Classical Heisenberg spins on the square-kagome lattice, with J₁ and J₂

The infinite square-kagome lattice has sites (−1,−1), (1,−1), (−1,1), (1,1) of type A and (3,0), (0,3) of type B, repeated with periods (6,0) and (0,6), with metric R² = x² + y². Each site has a classical unit vector S in three dimensions, and H = Σ J Sᵢ·Sⱼ, counting each pair once, with couplings labelled by symmetry class.

class | R² | example | pairs per site
1 | 4 | (−1,1) to (1,1), A–A | 2/3
2 | 5 | (1,1) to (3,0), A–B | 4/3

Bound the ground-state energy per site, E₀, for (J₁, J₂) = (2, 1), (8, 1), (3, 1) and (5, −3).

Decimal bounds are rounded outwards (lower ones down, upper ones up). Gaps come from the printed bounds.

The Luttinger–Tisza method relaxes |S| = 1 on every site to ⟨|S|²⟩ = 1 on average. The energy is then a quadratic form in Fourier modes, so E₀ ≥ min λ(k), where λ is the lowest eigenvalue of Λ = ½ Σ J e^(ik·r), summed over the separations r from one sublattice to another. Here k·r = ux + vy, and the sublattices are those of (1,1), (1,−1), (−1,1), (−1,−1), (0,3) and (3,0). The nonzero upper entries are
Λ₁₂ = Λ₃₄ = (1/2)J₁ e^(−2iv)
Λ₁₃ = Λ₂₄ = (1/2)J₁ e^(−2iu)
Λ₁₅ = (1/2)J₂ e^(i(−u+2v))
Λ₁₆ = (1/2)J₂ e^(i(2u−v))
Λ₂₅ = (1/2)J₂ e^(i(−u−2v))
Λ₂₆ = (1/2)J₂ e^(i(2u+v))
Λ₃₅ = (1/2)J₂ e^(i(u+2v))
Λ₃₆ = (1/2)J₂ e^(i(−2u−v))
Λ₄₅ = (1/2)J₂ e^(i(u−2v))
Λ₄₆ = (1/2)J₂ e^(i(−2u+v))

Symmetric points of the zone, with some exact eigenvalues, are:
k₁ = (0°, 0°): −J₁, 0 (×3), and two more
k₂ = (30°, 0°): −J₂, −J₁, 0, J₂, and two more
k₃ = (30°, 30°): −J₂ (×2), −J₁, J₁, J₂ (×2)

For (2, 1), in terms of each class's mean C = ⟨Sᵢ·Sⱼ⟩, the energy per site is E = (4/3)C₁ + (4/3)C₂ ≥ −8/3. A squared sum of the spins a, b, c, … of a cluster is never negative, and averaging it over the cluster's symmetry images constrains these means. Brackets give the classes of its pairs. Elaborate squares can do better than simple ones, but are listed only where they match the best bound from λ.
On the triangle a (1,−1), b (3,0), c (1,1) [ac in class 1; ab, bc in 2], L₁ = ⟨|2a + b + 2c|²⟩ = 9 + 8C₁ + 8C₂ ≥ 0. So E + 3/2 = (1/6)L₁ ≥ 0.
In floating point, λ = −2, −2, −2 at the symmetric points. The least found is −2, at every k sampled. That is weaker than the bound so far.
Lyons and Kaplan fix ⟨|S|²⟩ on each type of site, so a shift of Λ’s diagonal that sums to zero costs unit spins nothing. Adding 1/2 on A and −1 on B lifts the least λ to −3/2, at every k sampled.
Coplanar spins at azimuth k·r + φ on the site at r (one φ for each sublattice), with k = (25.2°, 25.2°), φ = (0°, −100.7°, −100.7°, 158.6°, 79.3°, 79.3°), all at polar angle 90° (as whenever none is given), have C = (−0.87546, −0.24953) and E ≤ −1.4999. So −3/2 ≤ E₀ ≤ −1.4999. Relative to the size of the upper bound, the gaps were 78% (bonds) and 0.0067% (squares, at the level of rounding).

For (8, 1), E = (16/3)C₁ + (4/3)C₂ ≥ −20/3. Better, E + 11/2 = (1/6)L₁ + 4(1 + C₁) ≥ 0.
Here λ = −8, −8, −8 at the symmetric points. The least found is −8, at every k sampled. That is weaker than the bound so far.
Adding 21/8 on A and −21/4 on B lifts the least λ to −43/8, at every k sampled. A grid of N steps along each reciprocal period misses at most B(2π/N)²/8, where B sums bounds on Λ's second derivatives in those phases. With B = 37/36, the grid N = 512 (refined only where needed, in interval arithmetic) has the least λ = −43/8, and so proves E₀ ≥ −5.3751, in 10 s.
Coplanar spins with k = (31.2°, 28.8°), φ = (0°, −115.2°, −124.8°, 120°, −120°, 60°) have C = (−0.9921, −0.0628) and E ≤ −5.3749. So −5.3751 ≤ E₀ ≤ −5.3749. The gaps were 24% (bonds), 2.3% (squares) and 0.0037% (Lyons–Kaplan, all from the grid and rounding).

For (3, 1), E = 2C₁ + (4/3)C₂ ≥ −10/3.
On the sites of L₁, L₂ = ⟨|3a + b + 3c|²⟩ = 19 + 18C₁ + 12C₂ ≥ 0. So E + 19/9 = (1/9)L₂ ≥ 0.
Here λ = −3, −3, −3 at the symmetric points. The least found is −3, at every k sampled. That is weaker than the bound so far.
Adding 8/9 on A and −16/9 on B lifts the least λ to −19/9, at every k sampled.
Coplanar spins with k = (26.8°, 26.8°), φ = (0°, −107.2°, −107.2°, 145.6°, 72.8°, 72.8°) have C = (−0.94438, −0.16677) and E ≤ −2.1111. So −19/9 ≤ E₀ ≤ −2.1111. The gaps were 58% (bonds) and 0.00053% (squares, at the level of rounding).

For (5, −3), E = (10/3)C₁ − 4C₂ ≥ −22/3.
On the sites of L₁, L₃ = ⟨|a − b + c|²⟩ = 3 + 2C₁ − 4C₂ ≥ 0. So E + 13/3 = L₃ + (4/3)(1 + C₁) ≥ 0.
Here λ = −5, −5, −5 at the symmetric points. The least found is −5, at every k sampled. That is weaker than the bound so far.
Adding 107/100 on A and −107/50 on B lifts the least λ to −3.9385, at k₁. With B = 4/3, the grid N = 8192 has the least λ = −3.93848, and so proves E₀ ≥ −3.9385, in 4 s. The eigenvector at (0°, 0°) would need |S|² = (0.23, 0.23, 0.23, 0.23, 2.54, 2.54) on the sublattices.
Coplanar spins with k = (24.2°, 24.2°), φ = (0°, −96.7°, −96.7°, 166.6°, −96.7°, −96.7°) have C = (−0.82015, 0.29987) and E ≤ −3.9333. So −3.9385 ≤ E₀ ≤ −3.9333. The gaps were 86% (bonds), 10% (squares) and 0.13% (Lyons–Kaplan).